A moment bootstrap for the spinless t–V model on a chain with four-rings and four sites per cell at n = 1/2

Spinless fermions move on an infinite one-dimensional lattice with sites A, B, C and D in each cell. Each cell's bonds, with the far end's cell offset in brackets, are of five types:
  α: A–B
  β: A–C, A–D
  γ: A–A(1)
  δ: B–B(1)
  ζ: C–D(1)
Coordination numbers are 5 for A, 3 for B, and 2 for C and D.

  H = Σ_bonds [−t T_ij + V q_i q_j],

with T_ij = c†_i c_j + h.c. and q_i = n_i − ½. Here t = 1 and V = 2. There are n = 1/2 fermions per site, or 2 per cell, and e is the ground-state energy per site. Which families of operators raise the lower bound on e most?

Bounds on e are rounded outwards (lower ones down, upper ones up), and a tiny safety margin can shift even round values. Gaps and percentages come from the rounded bounds.

For any operators O_a, the matrix ⟨O_a† O_b⟩ is positive semidefinite. The expectation values (moments) of a ground state averaged over the symmetries of H, particle–hole included, obey this. So the least energy of all symmetric moments that do, and that have the given density, is a lower bound, which a sum of squares certifies. Sites are named by position, so B1 is site B of cell 1. The equations of motion
  [c(A1), H] = −[c(A0) + c(B1) + c(C1) + c(D1) + c(A2)] + 2 [q(A0) + q(B1) + q(C1) + q(D1) + q(A2)] c(A1),
  [c(B1), H] = −[c(B0) + c(A1) + c(B2)] + 2 [q(B0) + q(A1) + q(B2)] c(B1),
  [c(C0), H] = −[c(A0) + c(D1)] + 2 [q(A0) + q(D1)] c(C0)
suggest which O to try.

Positive density matrices on single bonds, kept throughout, give e ≥ −2.2501. At that optimum the amplitudes g = ⟨c†_i c_j⟩ around site A have Σg² = 5 × 0.500² ≈ 1.250, above Pauli's limit ⟨n⟩(1 − ⟨n⟩) = 0.500 × 0.500 ≈ 0.250. Operators are taken from windows: those of radius 0 to 6, counted in bonds, around the site B0 hold 1, 4, 10, 18, 26, 34 and 42 sites. Taking as O every c_i and c†_i in the largest window gives −1.4558. With windows of radius 0, 1, 2, 3, 5 and 6 this bound is −2.2501, −2.0562, −1.6011, −1.4564, −1.4558 and −1.4558.

Upper bounds come from trial states. Uncorrelated sites, filled at random, have energy 0. A Hartree–Fock state in a doubled cell (densities that differ by up to 0.81 on equivalent sites) gives e ≤ −1.0478. Matrix-product states of bond dimension 16 and 40 give e ≤ −1.0517 and −1.0518. A gap is the distance from a lower bound to −1.0518, relative to the energy 1.0518 gained over the uncorrelated sites.

Each round now tries every remaining family and keeps the best. One-site operators fill the window of radius 4, and the others that of radius 3, which has 23 bonds. Here a pair i, j is a bond; a triple i, j, k is any three connected sites; l is two bonds from i. Adjoints are included. The 6-site ρ is the density matrix of the sites A0 B0 C0 A1 B1 D1. A ground state also has ⟨[H, O]⟩ = 0, which is tried for number-conserving O of low degree whose equation needs no new moments. Each entry is the rise of the rounded lower bound, in percent of the distance 0.4040 from −1.4558 to the upper bound, and 0 stands for anything under 0.05.
family | new moments at first | round 1 | round 2 | round 3 | round 4 | round 5 | round 6
{n_i, c†_i c_j} | 181 | 59.3 | 3.1 | kept | kept | kept | kept
c_i c_j | 69 | 0 | 0 | 0 | 0 | 0 | 0
q_i c_j | 264 | 86.6 | kept | kept | kept | kept | kept
q_i q_j | 65 | 0 | 0 | 0.9 | 0 | 0 | 0.1
c_i c_j c_k | 235 | 0 | 1.1 | 0.1 | 0.5 | kept | kept
c†_i c_l | 362 | 0 | 0 | 3.8 | kept | kept | kept
6-site ρ | 135 | 62.1 | 2.6 | 1.9 | 0.3 | 0.1 | 0.3
⟨[H, O]⟩ = 0 | 0 | no equations | 0.6 | 1.0 | 0.4 | 0.3 | kept
Once {n_i, c†_i c_j} is in, the gain from c†_i c_l grows from 0% to 3.8%. Once q_i c_j is in, the gain from c_i c_j c_k grows from 0% to 1.1%. Most of what 6-site ρ offered in round 1 is also supplied by q_i c_j. Most of what {n_i, c†_i c_j} offered in round 1 is also supplied by q_i c_j.

In the ladder each row adds to those above it. The last columns are some uncertified means at one optimum. Sums and limits use their unrounded values.
added | moments | largest matrix | seconds for this solve alone | lower bound | gap | T_ij on α | T_ij on β | T_ij on γ | T_ij on δ | T_ij on ζ | Σg² | Pauli's limit
bonds only | 10 | 2 | <0.1 | −2.2501 | 114% | 1.000 | 1.000 | 1.000 | 1.000 | 1.000 | 1.250 | 0.250
c_i | 53 | 42 | <0.1 | −1.4558 | 38% | 0.536 | 0.562 | 0.099 | 0.465 | 0.600 | 0.234 | 0.250
q_i c_j | 317 | 88 | 0.2 | −1.1059 | 5.1% | 0.309 | 0.340 | 0.204 | 0.435 | 0.663 | 0.102 | 0.250
{n_i, c†_i c_j} | 482 | 88 | 0.3 | −1.0934 | 4.0% | 0.309 | 0.337 | 0.198 | 0.430 | 0.671 | 0.100 | 0.250
c†_i c_l | 957 | 151 | 1 | −1.0779 | 2.5% | 0.333 | 0.337 | 0.176 | 0.404 | 0.614 | 0.100 | 0.250
c_i c_j c_k | 1113 | 151 | 1 | −1.0758 | 2.3% | 0.325 | 0.332 | 0.177 | 0.406 | 0.623 | 0.097 | 0.250
⟨[H, O]⟩ = 0 | 1113 | 151 | 1 | −1.0745 | 2.2% | 0.337 | 0.319 | 0.150 | 0.400 | 0.651 | 0.090 | 0.250
6-site ρ | 1195 | 151 | 2 | −1.0731 | 2.0% | 0.336 | 0.322 | 0.148 | 0.401 | 0.663 | 0.091 | 0.250
all the others at once | 1356 | 174 | 3 | −1.0730 | 2.0% | 0.336 | 0.323 | 0.147 | 0.402 | 0.661 | 0.091 | 0.250

From the bound −1.0731 after round 6, leaving out {n_i, c†_i c_j} costs 0.0172; c†_i c_l costs 0.0074; c_i costs 0.0069; q_i c_j costs 0.0047; ⟨[H, O]⟩ = 0 costs 0.0021; 6-site ρ costs 0.0014; c_i c_j c_k costs 0.0010.

The gap 0.0212 of the best bound splits among the terms of H by the difference of their uncertified means:
term | coefficient per site | mean in the bound | in the best trial state | part of the gap
T_ij on α bonds | −0.25 | 0.3359 | 0.2783 | 0.0144
q_i q_j on α bonds | 0.5 | −0.1748 | −0.1741 | 0.0004
T_ij on β bonds | −0.5 | 0.3235 | 0.2943 | 0.0146
q_i q_j on β bonds | 1 | −0.1567 | −0.1601 | −0.0034
T_ij on γ bonds | −0.25 | 0.1473 | 0.1771 | −0.0075
q_i q_j on γ bonds | 0.5 | −0.1637 | −0.1675 | −0.0019
T_ij on δ bonds | −0.25 | 0.4023 | 0.3839 | 0.0046
q_i q_j on δ bonds | 0.5 | −0.1822 | −0.1851 | −0.0015
T_ij on ζ bonds | −0.25 | 0.6611 | 0.6470 | 0.0035
q_i q_j on ζ bonds | 0.5 | −0.2151 | −0.2195 | −0.0022
These approximate parts add up to 0.0210.

Result: −1.0730 ≤ e ≤ −1.0518, a gap of 2.0%.